Temple's bound with a proved gap for a 16-site piece of the square lattice in the Hubbard model

The sites, with one orbital each, lie on a square grid:

 1   2   3
     4   5   6   7   8
         9      10  11
        12  13  14
        15  16

The 19 nearest-neighbour bonds are 1–2–3, 4–5–6–7–8, 10–11, 12–13–14, 15–16, 2–4, 3–5, 5–9, 7–10, 8–11, 9–12, 10–14, 12–15 and 13–16. The Hamiltonian is H = −t Σ hᵢⱼ + U Σ nᵢ↑nᵢ↓, where hᵢⱼ = Σσ (c†ᵢσ cⱼσ + h.c.) hops along a bond. Here t = 1 and U = 8, so energies are in units of t.

With four electrons and total spin 0, this finite lattice model has 5,440 multiplets, with energies E₀ ≤ E₁ ≤ …. We bound E₀ from both sides, using only products of the Hamiltonian with vectors.

Bounds are rounded outwards: lower ones (including Temple's ρ) down, and upper ones (the mean energies) up. Differences and percentages come from the printed numbers.

Temple's inequality says that a state with mean energy m and variance σ² gives E₀ ≥ m − σ²/(ρ − m), provided that m < ρ ≤ E₁. It follows from ⟨(H − E₀)(H − ρ)⟩ ≥ 0. A Ritz value for E₁ is an upper bound, so it can't serve as ρ. But the repulsion is positive, so no level Eⱼ falls as U grows, and at U = 0 all are known. The one-electron levels are ±2.5427, ±2.2271, ±2.1358, ±1.3229, ±0.8525, ±0.6622, ±0.3132 and 0 (twice). Listing their occupations from the lowest up, the free singlets begin:

level | occupations | energy
E₀ | 22 | −9.5396
E₁ | 211 | −9.4483
E₂ | 202 | −9.3570
E₃ | 121 | −9.1327
E₄ | 112 | −9.0414
E₅ | 022 | −8.7258
E₆ | 2101 | −8.6354
E₇ | 2011 | −8.5441
E₈ | 1201 | −8.3198

The free E₁ gives ρ = −9.449, but at U = 8 the best trial state has m = −8.722982, which is above it. So start from E₈ ≥ −8.320 and raise U in steps, with the start and the steps planned from the numerical low spectrum up to the final U. Eⱼ ≥ x means that at most j levels lie below x, so finding i of them in a window under x leaves at most j − i below the window, there and at all larger U. Residuals verify each value to 10⁻⁴ (0.1 s in all, without the planning).

U | known | eigenvalues found below that | conclusion
1 | E₈ ≥ −8.320 | −8.3341, −8.3558, −8.4584 | E₅ ≥ −8.459
2.2 | E₅ ≥ −8.459 | −8.4641 | E₄ ≥ −8.465
2.8 | E₄ ≥ −8.465 | −8.4755 | E₃ ≥ −8.476
7.1 | E₃ ≥ −8.476 | −8.4811 | E₂ ≥ −8.482
8 | E₂ ≥ −8.482 | −8.6498 | E₁ ≥ −8.650

So ρ = −8.650 is valid at U = 8, whereas such a chain from E₆ or E₇ is estimated to end near −8.78 or −8.79. The trial states are Lanczos vectors grown from the free ground singlet, which has Σ⟨nᵢ↑nᵢ↓⟩ = 0.00125 + 0.03582 + 2×0.02952 + 0.09370 + 2×0.00685 + 2×0.01312 + 2×0.00432 + 2×0.02627 + 2×0.00617 + 0.01400 = 0.31727, and so m ≈ −9.5396 + 8×0.31727. The tridiagonal matrix begins with −7.00, 3.93, 10.01, 3.46, 2.93 on its diagonal and 4.08, 4.71, 9.52, 4.70 beside it. Lehmann's bound is Temple's for the vector of the same Krylov space that makes it highest. Widths are shares of the 1.72 that m gains in all.

Lanczos steps | m ≥ E₀ | σ² | ρ − m | Temple | width | Lehmann | width
0 | −7.001 | 16.6 | −1.649 | no bound | – | no bound | –
1 | −8.354 | 2.20 | −0.296 | no bound | – | no bound | –
2 | −8.483 | 0.682 | −0.167 | no bound | – | no bound | –
3 | −8.582 | 0.315 | −0.068 | no bound | – | no bound | –
4 | −8.620 | 0.247 | −0.030 | no bound | – | no bound | –
6 | −8.684 | 0.109 | 0.034 | −11.9 | 187% | −10.38 | 99%
8 | −8.7065 | 0.0380 | 0.0565 | −9.38 | 39% | −9.03 | 19%
10 | −8.714 | 0.0122 | 0.064 | −8.91 | 11% | −8.802 | 5.1%
12 | −8.7176 | 0.00905 | 0.0676 | −8.86 | 8.3% | −8.756 | 2.2%
15 | −8.720 | 0.00579 | 0.070 | −8.803 | 4.8% | −8.737 | 0.99%
20 | −8.7229 | 0.000349 | 0.0729 | −8.7277 | 0.28% | −8.7251 | 0.13%
25 | −8.722982 | 0.0000107 | 0.072982 | −8.72313 | 0.0086% | −8.723057 | 0.0044%

Taking E₀ ≈ −8.722982, after 12 steps the upper bound is off by 0.0054 and Temple's by 0.14. The inequality allows the admixed states to sit at ρ, 0.0730 above E₀, while their typical excitation energy σ²/(m − E₀) is 0.00905/0.0054 ≈ 1.7. Temple's last bound is −8.72313, and Lehmann's best gives −8.723057 ≤ E₀ ≤ −8.722982. This singlet is nondegenerate, with the next at least 0.072982 higher.